Cutting planes from counting electrons and coupling spins: 7 electrons in 7 orbitals of Cr(CO)₃⁺

Cr(CO)₃⁺, trigonal planar at the metal. It lies in the xz plane. Bond lengths in Å: C4–O5 1.15. We keep 7 electrons in 7 localized ROHF/6-31G orbitals of the sextet, and freeze the other 58. Filled in the mean field: 1 = πy(C4–O5). Half filled: 2 = dxz(Cr), 3 = d(Cr), 4 = dxy(Cr), 5 = dyz(Cr), 6 = d′(Cr). Empty: 7 = πy*(C4–O5).

H = Σ h_pq E_pq + ½ Σ (pq|rs)(E_pq E_rs − δ_qr E_ps), where E_pq = a_p†a_q + b_p†b_q, and a and b annihilate up and down electrons. Our bounds are for this finite model, defined by these rounded integrals, with h_pq = h_qp, (pq|rs) = (qp|rs) = (rs|pq) and all others zero. Repulsion integrals under 3 were replaced by their mean field. All energies are in millihartree.
h11 = −2442, h22 = −3148, h33 = −3190, h44 = −3492, h55 = −3478, h66 = −3453, h77 = −2199, h14 = −59, h15 = 34, h17 = −73, h23 = 36, h26 = 8, h36 = 5, h45 = 13, h47 = 181, h57 = −108
(11|11) = 617, (11|22) = 192, (11|33) = 213, (11|44) = 203, (11|55) = 194, (11|66) = 193, (11|77) = 525, (22|22) = 552, (22|33) = 522, (22|44) = 579, (22|55) = 579, (22|66) = 568, (22|77) = 246, (33|33) = 552, (33|44) = 578, (33|55) = 579, (33|66) = 568, (33|77) = 268, (44|44) = 720, (44|55) = 666, (44|66) = 680, (44|77) = 267, (55|55) = 720, (55|66) = 680, (55|77) = 255, (66|66) = 719, (66|77) = 255, (77|77) = 558
(14|14) = 5, (17|17) = 153, (23|23) = 15, (24|24) = 22, (25|25) = 21, (26|26) = 22, (34|34) = 21, (35|35) = 22, (36|36) = 22, (45|45) = 27, (46|46) = 20, (47|47) = 21, (56|56) = 20, (57|57) = 8
(11|14) = −28, (11|15) = 16, (11|17) = −108, (11|23) = −18, (11|26) = −4, (11|36) = −3, (11|45) = −8, (11|47) = 47, (11|57) = −27, (22|14) = 15, (22|15) = −9, (22|17) = 33, (22|47) = −59, (22|57) = 35, (33|14) = 15, (33|15) = −9, (33|17) = 34, (33|47) = −55, (33|57) = 31, (44|14) = 19, (44|15) = −10, (44|17) = 38, (44|36) = −11, (44|47) = −81, (44|57) = 41, (55|14) = 18, (55|15) = −11, (55|17) = 36, (55|36) = 12, (55|47) = −73, (55|57) = 48, (66|14) = 18, (66|15) = −11, (66|17) = 37, (66|47) = −76, (66|57) = 44, (77|14) = −6, (77|15) = 3, (77|17) = 17, (77|23) = −19, (77|26) = −6, (77|36) = −4, (77|45) = −10, (77|47) = 39, (77|57) = −22
(14|15) = −3, (14|17) = 25, (14|47) = −4, (15|17) = −15, (17|47) = −7, (17|57) = 4, (23|47) = −4, (24|27) = −3, (24|35) = 8, (24|56) = −7, (25|34) = −9, (25|46) = −7, (26|45) = 11, (34|37) = −3, (34|46) = 7, (35|56) = −7, (45|57) = −4, (46|67) = −3, (47|57) = −11

How far can a lower bound on the energy E of the lowest sextet be raised by linear inequalities that can be derived by hand, with no new matrix conditions? The variational 2-RDM (two-electron reduced density matrix) lower bound, or bootstrap, is a semidefinite program. Its unknowns are the one- and two-body moments (expectation values), and it minimizes ⟨H⟩ under conditions that the true state meets. The moments that it finds, the minimizer, need not be those of any state. They can be taken real, and averaged over spin rotations and the changes of orbitals' signs that leave H unchanged. For an open shell, averaging over rotations makes the program smaller but the bound weaker. We start with the sum rules ⟨N⟩ = 7, ⟨E_pq N⟩ = 7⟨E_pq⟩ and ⟨S²⟩ = 35/4, and with ⟨O†O⟩ ≥ 0 for every O that removes two electrons (the P condition), adds two (Q) or moves one (G). At each step we try several further conditions, and keep the cheapest that gains at least half as much as the best.

For orbital 1, say, α1 = a1†a1, β1 = b1†b1, n1 = E11, m1 = 2 − n1, q1 = n1 − 1, S1 is its spin, and z1, s1 and d1 project on zero, single and double occupation. A configuration lists the number of electrons in each orbital. The upper bound comes from a trial state, here the lowest sextet eigenvector, at −13282.589. Its main configurations, with their weights rounded down, are 2111110 96.8%, 0111112 2.6%, 1111111 0.28%, 0112111 0.11%, 0111211 0.03%, 1112110 0.02%. Numbers are computed in floating point unless they are called proved. Proved bounds are rounded outwards. Unproved energies and gains can be off by 1 in their last digit, as we round them so that they add up. Working uses the printed numbers, an expectation value given without working uses the unrounded moments, and a 0 may be a small number rounded.

Step 1. P, Q and G give −13283.581, which leaves a gap of 0.992. We show a few of the moments, rounded, in units of 10⁻⁴. We mostly pick ones that differ a lot from the trial state's, or that a test below depends on.
moment | meaning | trial state | minimizer
d7 | πy*(C4–O5) doubly occupied | 263 | 288
q2n7 | excess electrons in dxz(Cr) times electrons in πy*(C4–O5) | 0 | 87
S1·S3 | spin correlation of πy(C4–O5) and d(Cr) | 4 | 140
S4·S7 | spin correlation of dxy(Cr) and πy*(C4–O5) | −7 | −177
E74 | an electron from dxy(Cr) to πy*(C4–O5) | −27 | 105
E75 | an electron from dyz(Cr) to πy*(C4–O5) | −70 | −140
E72² | a pair from dxz(Cr) to πy*(C4–O5) | 0 | 10
Against the trial state, the minimizer changes the terms of H that move no electrons by +4.98. Among the others, it saves most on moving an electron from dxy(Cr) to πy*(C4–O5) (−3.35), then an electron from dyz(Cr) to πy*(C4–O5) (−1.33).

To find the numbered tests, we scan thousands of simple inequalities at the minimizer, and pick a few that it breaks, favouring short ones with a large estimated gain. For contrast, we sometimes add one that it meets.

(1) The spin of πy*(C4–O5) can't pair fully with πy(C4–O5) and dxy(Cr) at once. They have spin j ≤ 1, and its product with a spin ½ is at least −(j + 1)/2. So S7·(S1 + S4) ≥ −s7.
⟨s7 + S1·S7 + S4·S7⟩ = 45 + (−18) + (−177) = −150, which is impossible. The trial state gives 19.4.

(2) An orbital that is empty or doubly occupied acts as a spin ½ (Anderson's pseudospin), which adding a pair flips. W = ¼[(n2 − 1)(n7 − 1) + (E27² + E72²)] is a product of the pseudospins of dxz(Cr) and πy*(C4–O5). It is ¼ or −¾ if neither is singly occupied, and otherwise 0. So W ≤ ¼(1 − s2).
⟨¼(1 − s2) − W⟩ = ⟨¼ + ¼ q2 − ¼ s2 − ¼ q2n7 − ½ E72²⟩ = 2500 + ¼(−5) − ¼(9992) − ¼(87) − ½(10) = −26, which is impossible. The trial state gives 0.

(3) Let T = S1 + S4 + S7, the spin of πy(C4–O5), dxy(Cr) and πy*(C4–O5), and X = s4 − s1 − s7. If just 4 is singly occupied, X = 1 and a spin is left over, so T² ≥ ¾. Otherwise X ≤ 0. So T² ≥ ¾X.
⟨T² − ¾X⟩ = ⟨(3/2) s1 + (3/2) s7 + 2 S1·S4 + 2 S1·S7 + 2 S4·S7⟩ = (3/2)(43) + (3/2)(45) + 2(19) + 2(−18) + 2(−177) = −220, which is impossible. The trial state gives 75. Mixing in 220/295 ≈ 75% of the trial state would repair it, so alone it can close at most that much of the gap.

A condition's cost is its number of Lagrange multipliers: one for an equation or inequality, and r(r + 1)/2 for each spin block with r rows, which makes 3724 for P, Q and G. Its gain is the rise in the bound when we add it and solve again.
condition | cost | gain
(1) alone | 1 | 0.131
(2) alone | 1 | 0.017
(3) alone | 1 | 0.034
(1), (2) and (3) | 3 | 0.145
(2) for every choice of orbitals | 42 | 0.092
(1) for every choice of orbitals | 105 | 0.157
(3) for every choice of orbitals | 105 | 0.037
We keep (1) alone, and the gap falls to 0.861.

Step 2.
moment | meaning | trial state | minimizer
z1 | πy(C4–O5) empty | 277 | 291
q2n7 | excess electrons in dxz(Cr) times electrons in πy*(C4–O5) | 0 | 81
S1·S2 | spin correlation of πy(C4–O5) and dxz(Cr) | 4 | 104
S5·S7 | spin correlation of dyz(Cr) and πy*(C4–O5) | 1 | −106
E74 | an electron from dxy(Cr) to πy*(C4–O5) | −27 | 72

(4) Let F be the part of H on πy(C4–O5), dxz(Cr) and πy*(C4–O5), with the mean field of electrons outside (1 in orbital 3, 1 in orbital 4, 1 in orbital 5, 1 in orbital 6), which makes h11 = −1641.5, h22 = −940, h77 = −1168.5, h12 = 0, h17 = 74 and h27 = 0.
Diagonalizing it for each number of electrons and spin that can occur there, and rounding down to eighths, shows that F is at least: (0, 0) 0, (1, ½) −1652.875, (2, 0) −2700.25, (2, 1) −2438, (3, ½) −3246.375, (3, 3/2) −2940, (4, 0) −3248.125, (4, 1) −3248.125, (5, ½) −3010.125, (6, 0) −2227.
With X = n1 + n2 + n7 − 3 and T = S1 + S2 + S7, it follows that F ≥ L = −3322.875 − 352 X + 222 X² + 102 T². This is a subsystem constraint.
As plain numbers, the minimizer has ⟨F⟩ = −3241.88, ⟨X⟩ = −0.001, ⟨X²⟩ = 0.0059 and ⟨T²⟩ = 0.7728, so ⟨F − L⟩ = −3241.88 + 3322.875 + 352(−0.001) − 222(0.0059) − 102(0.7728) ≈ 0.51, so it holds. The trial state gives 1.16.

(5) The spin of dxz(Cr) can couple to πy(C4–O5) only while that holds one electron, and S1·S2 is −¾ in a singlet and ¼ in a triplet. So S1·S2 ≤ ¼ s1.
⟨¼ s1 − S1·S2⟩ = ¼(40) − 104 = −94, which is impossible. The trial state gives 4.1.

(6) X = α2 + β2 + α3 + β3 − β7 − 1 takes integer values, so X(X − 1) ≥ 0.
⟨½X(X − 1)⟩ = ⟨1 − α2 − β2 − α3 − β3 + 2 β7 + α2β2 + α2α3 + β2α3 + α2β3 + β2β3 − α2β7 − β2β7 + α3β3 − α3β7 − β3β7⟩ = 10000 − 4998 − 4998 − 4998 − 4998 + 2(308) + 2 + 3332 + 1667 + 1667 + 3332 − 175 − 174 + 4 − 180 − 159 = −60, which is impossible. The trial state gives 0.

(7) While πy(C4–O5) holds one electron, the other orbitals have spin 2 or 3, to make 5/2 in all. Then S1·S = ½(S² + S1² − (S − S1)²) is 7/4 or −5/4. So S1·S ≤ (7/4) s1.
⟨S1·S⟩ = ⟨¾ s1 + S1·S2 + S1·S3 + S1·S4 + S1·S5 + S1·S6 + S1·S7⟩ = ¾(40) + 104 + 91 + 23 + (−37) + 101 + (−17) = 295
⟨(7/4) s1 − S1·S⟩ = (7/4)(40) − 295 = −225, which is impossible. The trial state gives 30.

condition | cost | gain
(5) alone | 1 | 0.011
(6) alone | 1 | 0.060
(7) alone | 1 | 0.021
(7) for every choice of orbitals | 7 | 0.092
(5) for every choice of orbitals | 42 | 0.083
(2) for every choice of orbitals | 42 | 0.099
(6) for every choice of orbitals | 105 | 0.084
(3) for every choice of orbitals | 105 | 0.012
We keep (6) alone, and the gap falls to 0.801.

Step 3.
moment | meaning | trial state | minimizer
q4n7 | excess electrons in dxy(Cr) times electrons in πy*(C4–O5) | 9 | −95
q6n7 | excess electrons in d′(Cr) times electrons in πy*(C4–O5) | 0 | 84
S1·S2 | spin correlation of πy(C4–O5) and dxz(Cr) | 4 | 103
S1·S6 | spin correlation of πy(C4–O5) and d′(Cr) | 4 | 102
E74 | an electron from dxy(Cr) to πy*(C4–O5) | −27 | 66

(8) X = α4 + β4 + α7 − 1 takes integer values, so X(X − 1) ≥ 0.
⟨½X(X − 1)⟩ = ⟨1 − α4 − β4 − α7 + α4β4 + α4α7 + β4α7⟩ = 10000 − 5010 − 5010 − 307 + 28 + 120 + 139 = −40, which is impossible. The trial state gives 6.3.

(9) W = S1·S5 − 3 S1·S6 vanishes unless πy(C4–O5) has an unpaired electron. If only orbital 5 has one too, W ≥ −¾, and if only 6 has, W ≥ −¾. If both have, W is −½ in the quartet and ½ ± ½√13 in the doublets. So, rounding down, W ≥ −(11/8) s1.
⟨(11/8) s1 + S1·S5 − 3 S1·S6⟩ = (11/8)(40) + (−41) − 3(102) = −292, which is impossible. The trial state gives 36.

(10) W = ¼[(n6 − 1)(n7 − 1) + (E67² + E76²)] is a product of the pseudospins of d′(Cr) and πy*(C4–O5). It is ¼ or −¾ if neither is singly occupied, and otherwise 0. So W ≤ ¼(1 − s6).
⟨¼(1 − s6) − W⟩ = ⟨¼ + ¼ q6 − ¼ s6 − ¼ q6n7 − ½ E76²⟩ = 2500 + ¼(−12) − ¼(9979) − ¼(84) − ½(7) = −22.25, which is impossible. The trial state gives 0.

condition | cost | gain
(8) alone | 1 | 0.025
(9) alone | 1 | 0.010
(10) alone | 1 | 0.018
(8), (9) and (10) | 3 | 0.042
(7) for every choice of orbitals | 7 | 0.086
(8) for every choice of orbitals | 42 | 0.036
(10) for every choice of orbitals | 42 | 0.039
(2) for every choice of orbitals | 42 | 0.039
(9) for every choice of orbitals | 210 | 0.069
We keep (7) for every choice of orbitals, and the gap falls to 0.715.

Step 4.
moment | meaning | trial state | minimizer
z1 | πy(C4–O5) empty | 277 | 289
q4n7 | excess electrons in dxy(Cr) times electrons in πy*(C4–O5) | 9 | −83
S1·S4 | spin correlation of πy(C4–O5) and dxy(Cr) | 6 | 40
S1·S5 | spin correlation of πy(C4–O5) and dyz(Cr) | 4 | 30
E74 | an electron from dxy(Cr) to πy*(C4–O5) | −27 | 60
Against the trial state, the minimizer changes the terms of H that move no electrons by +2.88. Among the others, it saves most on moving an electron from dxy(Cr) to πy*(C4–O5) (−1.64), then an electron from dyz(Cr) to πy*(C4–O5) (−1.17), then a pair from πy(C4–O5) to πy*(C4–O5) (−0.69).

(11) The spin of dxy(Cr) can couple to πy(C4–O5) only while that holds one electron. So S1·S4 ≤ ¼ s1.
⟨¼ s1 − S1·S4⟩ = ¼(37) − 40 ≈ −31, which is impossible. The trial state gives 2.4.

(12) W = ¼[(n4 − 1)(n7 − 1) + (E47² + E74²)] is a product of the pseudospins of dxy(Cr) and πy*(C4–O5). It is ¼ or −¾ if neither is singly occupied, and otherwise 0. So W ≥ −¾(1 − s4).
⟨¾(1 − s4) + W⟩ = ⟨¾ − ¼ q4 − ¾ s4 + ¼ q4n7 + ½ E74²⟩ = 7500 − ¼(16) − ¾(9973) + ¼(−83) + ½(−24) = −16.5, which is impossible. The trial state gives 12.1. So alone it can close at most 16.5/28.6 ≈ 58% of the gap.

(13) X = α4 + β4 + α7 − α6 − β6 takes integer values, so X(X − 1) ≥ 0.
⟨½X(X − 1)⟩ = ⟨α6 + β6 + α4β4 − α4α6 − β4α6 − α4β6 − β4β6 + α4α7 + β4α7 + α6β6 − α6α7 − β6α7⟩ = 4996 + 4996 + 21 − 3332 − 1673 − 1673 − 3332 + 124 + 139 + 1 − 175 − 162 = −70, which is impossible. The trial state gives 6.3.

A triangle inequality says that the probabilities of an occupation pattern on three spin orbitals and of its opposite have a nonnegative sum.
condition | cost | gain
(11) alone | 1 | 0.038
(12) alone | 1 | 0.021
(13) alone | 1 | 0.033
(8), (9) and (10) | 3 | 0.032
(11) for every choice of orbitals | 42 | 0.043
(12) for every choice of orbitals | 42 | 0.030
(13) for every choice of orbitals | 210 | 0.036
(9) for every choice of orbitals | 210 | 0.039
all triangle inequalities | 728 | 0.053
We keep (11) alone, and the gap falls to 0.677.

Step 5.
moment | meaning | trial state | minimizer
d7 | πy*(C4–O5) doubly occupied | 263 | 284
m1q6 | holes in πy(C4–O5) times excess electrons in d′(Cr) | 0 | 69
q4n7 | excess electrons in dxy(Cr) times electrons in πy*(C4–O5) | 9 | −75
S1·S5 | spin correlation of πy(C4–O5) and dyz(Cr) | 4 | 26
E74 | an electron from dxy(Cr) to πy*(C4–O5) | −27 | 51

(14) W = ¼[(n1 − 1)(n6 − 1) − (E16² + E61²)] is a product of the pseudospins of πy(C4–O5) and d′(Cr). It is ¼ or −¾ if neither is singly occupied, and otherwise 0. So W ≥ −¾(1 − s6).
⟨¾(1 − s6) + W⟩ = ⟨¾ + ¼ q6 − ¾ s6 − ¼ m1q6 − ½ E61²⟩ = 7500 + ¼(−8) − ¾(9991) − ¼(69) − ½(0) = −12.5, which is impossible. The trial state gives 0.

(15) X = α3 + β3 + α4 + β4 + α7 − 2 takes integer values, so X(X − 1) ≥ 0.
⟨½X(X − 1)⟩ = ⟨3 − 2 α3 − 2 β3 − 2 α4 − 2 β4 − 2 α7 + α3β3 + α3α4 + β3α4 + α3β4 + β3β4 + α3α7 + β3α7 + α4β4 + α4α7 + β4α7⟩ = 30000 − 2(5000) − 2(5000) − 2(5007) − 2(5007) − 2(303) + 1 + 3334 + 1671 + 1671 + 3334 + 154 + 145 + 20 + 130 + 136 = −38, which is impossible. The trial state gives 6.3.

(16) Let T = S1 + S7, the spin of πy(C4–O5) and πy*(C4–O5), and R = S − T. They must couple to spin 5/2, so T·S = ½(S² + T² − R²) is 0 if T² = 0, and otherwise has these ranges: T² = ¾, −5/4 to 7/4; T² = 2, −5/2 to 7/2. So 7 T² − 3 T·S ≥ 0.
⟨T²⟩ = ⟨¾ s1 + ¾ s7 + 2 S1·S7⟩ = ¾(36) + ¾(38) + 2(−19) = 17.5
⟨T·R⟩ = ⟨S1·S2 + S1·S3 + S1·S4 + S1·S5 + S1·S6 + S2·S7 + S3·S7 + S4·S7 + S5·S7 + S6·S7⟩ = 9 + 10 + 9 + 26 + 0 + 16 + 14 + (−9) + (−10) + 12 = 77
With T·S = T² + T·R, ⟨7 T² − 3 T·S⟩ = ⟨4 T² − 3 T·R⟩ = 4(17.5) − 3(77) = −161, which is impossible. The trial state gives 17.6.

condition | cost | gain
(14) alone | 1 | 0.016
(15) alone | 1 | 0.020
(16) alone | 1 | 0.031
(14), (15) and (16) | 3 | 0.054
(16) for every choice of orbitals | 21 | 0.031
(14) for every choice of orbitals | 42 | 0.019
(15) for every choice of orbitals | 105 | 0.036
(9) for every choice of orbitals | 210 | 0.003
all triangle inequalities | 728 | 0.042
The last addition has cut the gain of (9) for every choice of orbitals from 0.039 to 0.003. We keep (16) alone, and the gap falls to 0.646.

Erdahl's T1 condition is ⟨O†O + OO†⟩ ≥ 0 for any sum O of products of three annihilators. The three-body terms cancel. T2 is like T1, but for products of a creator followed by two annihilators. T2′ extends T2 by letting each of its two squares add its own single annihilators, on any of the same orbitals, to O.
These five additions cost 11, and close 35% of the gap. Leaving out each addition in turn would lose 0.000, 0.042, 0.108, 0.040 and 0.031. So (1) could now be dropped. For comparison, P, Q and G would leave 0.013 with all of T1 at a cost of 6958, or 0.000 with all of T2′ at a cost of 74781. On top of all of T2′, our inequalities would add next to nothing.

For the member of the multiplet with Sz = S, which S₊ annihilates, instead of the average over rotations, P, Q and G alone would cost 10675 and leave an energy gap of 0.000.

For the conditions that we kept, the Lagrange multipliers write H as a constant plus terms with nonnegative expectation values (a sum-of-squares certificate, too long to print). Rounding them and the trial state, checking in exact arithmetic and rounding the result outwards proves −13283.235 ≤ E ≤ −13282.588.
Evaluating the certificate in the trial state shows where the remaining gap is, rounded so as to add up: 0.209 in P, 0.064 in Q, 0.355 in G, 0.004 in (7) for every choice of orbitals, 0.005 in (11) and 0.009 in (16). The other conditions have under 0.001 each.